Frustrating spins 1/2 on a 12-site fragment of the kagome lattice

All 12 sites have spin s = 1/2. H = Σ J Sᵢ·Sⱼ over 17 bonds:
J = 1 on 1–2, 1–3, 2–4, 3–5, 4–6, 4–7, 5–8, 5–9, 7–10, 8–10, 10–11, 10–12
J = x on 2–3, 6–7, 7–8, 8–9, 11–12
As x rises from 0, bound the first point x* at which the ground state's total spin changes.

Bounds are rounded outwards (lower ones down, upper ones up), and the intercepts and slopes of the states' lines are rounded up. Percentages come from the printed bounds.

Write H = A + xB. For x ≤ 0, Lieb–Mattis applies to the sublattices {1,4,5,10} and {2,3,6,7,8,9,11,12}, of spins 4×1/2 = 2 and 8×1/2 = 4, so S = 2. Let E be the lowest energy with S = 2, and F that of the other 6 sectors. Certified diagonalization (<0.1 s) gives, at x = 0:
S | multiplets | energy ≥ | slope ⟨B⟩ ≤
0 | 132 | −4.279 | 0.581
1 | 297 | −4.506 | 0.986
2 | 275 | −4.767 | 1.136
3 | 154 | −3.653 | 1.056
4 | 54 | −1.742 | 1.166
5 | 11 | 0.381 | 1.181
The one sector left out has energy ≥ 2.999.

Split B into solvable pieces, with S(…) summing spins:
  0.5 S₇·S(6,8) ≥ −0.5×(1/2)×(1 + 1) = −0.5; likewise S₈·S(7,9)
  S₂·S₃ ≥ −(1/2)×(1/2 + 1) = −0.75
  0.5 S₆·S₇ ≥ −0.5×(1/2)×(1/2 + 1) = −0.375; likewise S₈·S₉
  S₁₁·S₁₂ ≥ −(1/2)×(1/2 + 1) = −0.75
Pairs in several pieces get their full J: 2×0.5 = 1 on 6–7, 7–8 (and pairs equivalent by symmetry). So B ≥ −2×0.5 − 0.75 − 2×0.375 − 0.75 = −3.25. By Weyl, F ≥ −4.506 − 3.25x while E's state at x = 0 gives E ≤ −4.766 + 1.136x, so x* ≥ 0.26/4.386 ≥ 0.0592.

E and F are concave, so they lie above their chords and below their states' lines ⟨A⟩ + x⟨B⟩. The spin holds while one of E's lines is under F's chords, and has changed once one of F's lines is under E's chords. A coarse scan first finds the spin changed at x = 1, so start there.
x = 1: E ≥ −3.913 with line −3.151 − 0.76x, and F ≥ −4.714 (S = 0) with line −3.029 − 1.684x.
  −4.766 + 1.136x minus F's chord is −0.26 at 0 and 1.084 at 1, so x* ≥ 1×0.26/1.344 ≥ 0.19.
  −3.029 − 1.684x minus E's chord is 1.738 at 0 and −0.8 at 1, so x* ≤ 1×1.738/2.538 ≤ 0.69.
x = 0.5: E ≥ −4.21 with line −4.753 + 1.09x, and F ≥ −4.182 (S = 1) with line −4.188 + 0.015x.
  [0, 0.5] is safe: at worst, at 0.5, −4.208 < −4.182.
  −4.753 + 1.09x minus F's chord is −0.026 at 0.5 and 1.051 at 1, so x* ≥ 0.5 + 0.5×0.026/1.077 ≥ 0.512.
  −4.188 + 0.015x minus E's chord is 0.0295 at 0.5 and −0.26 at 1, so x* ≤ 0.5 + 0.5×0.0295/0.2895 ≤ 0.551.
x = 0.57: E ≥ −4.134 with line −4.748 + 1.08x, and F ≥ −4.181 (S = 1) with line −4.177 − 0.006x.
  −4.748 + 1.08x minus F's chord is −0.026 at 0.5 and 0.0486 at 0.57, so x* ≥ 0.5 + 0.07×0.026/0.0746 ≥ 0.5243.
  −4.177 − 0.006x minus E's chord is 0.03 at 0.5 and −0.04642 at 0.57, so x* ≤ 0.5 + 0.07×0.03/0.07642 ≤ 0.5275.
x = 0.526: E ≥ −4.1808 with line −4.7518 + 1.0858x, and F ≥ −4.1808 (S = 1) with line −4.1847 + 0.0076x.
  −4.7518 + 1.0858x minus F's chord is −0.0269 at 0.5 and 0.0001308 at 0.526, so x* ≥ 0.5 + 0.026×0.0269/0.0270308 ≥ 0.5258.
  −4.1847 + 0.0076x minus E's chord is 0.0000976 at 0.526 and −0.046368 at 0.57, so x* ≤ 0.526 + 0.044×0.0000976/0.0464656 ≤ 0.5261.

So 0.5258 ≤ x* ≤ 0.5261. The width is 0.057% of the lower end, and Weyl's bound reached 11% of that end. To first order in x, S = 0 would cross at (−4.279 + 4.767)/(1.136 − 0.581) ≈ 0.879. Classical spins start to cant near 0.500. Further diagonalization finds a ground state with S = 1 at x = 0.528; S = 0 at x = 1, 1.5, 2, 3, 5 and 10.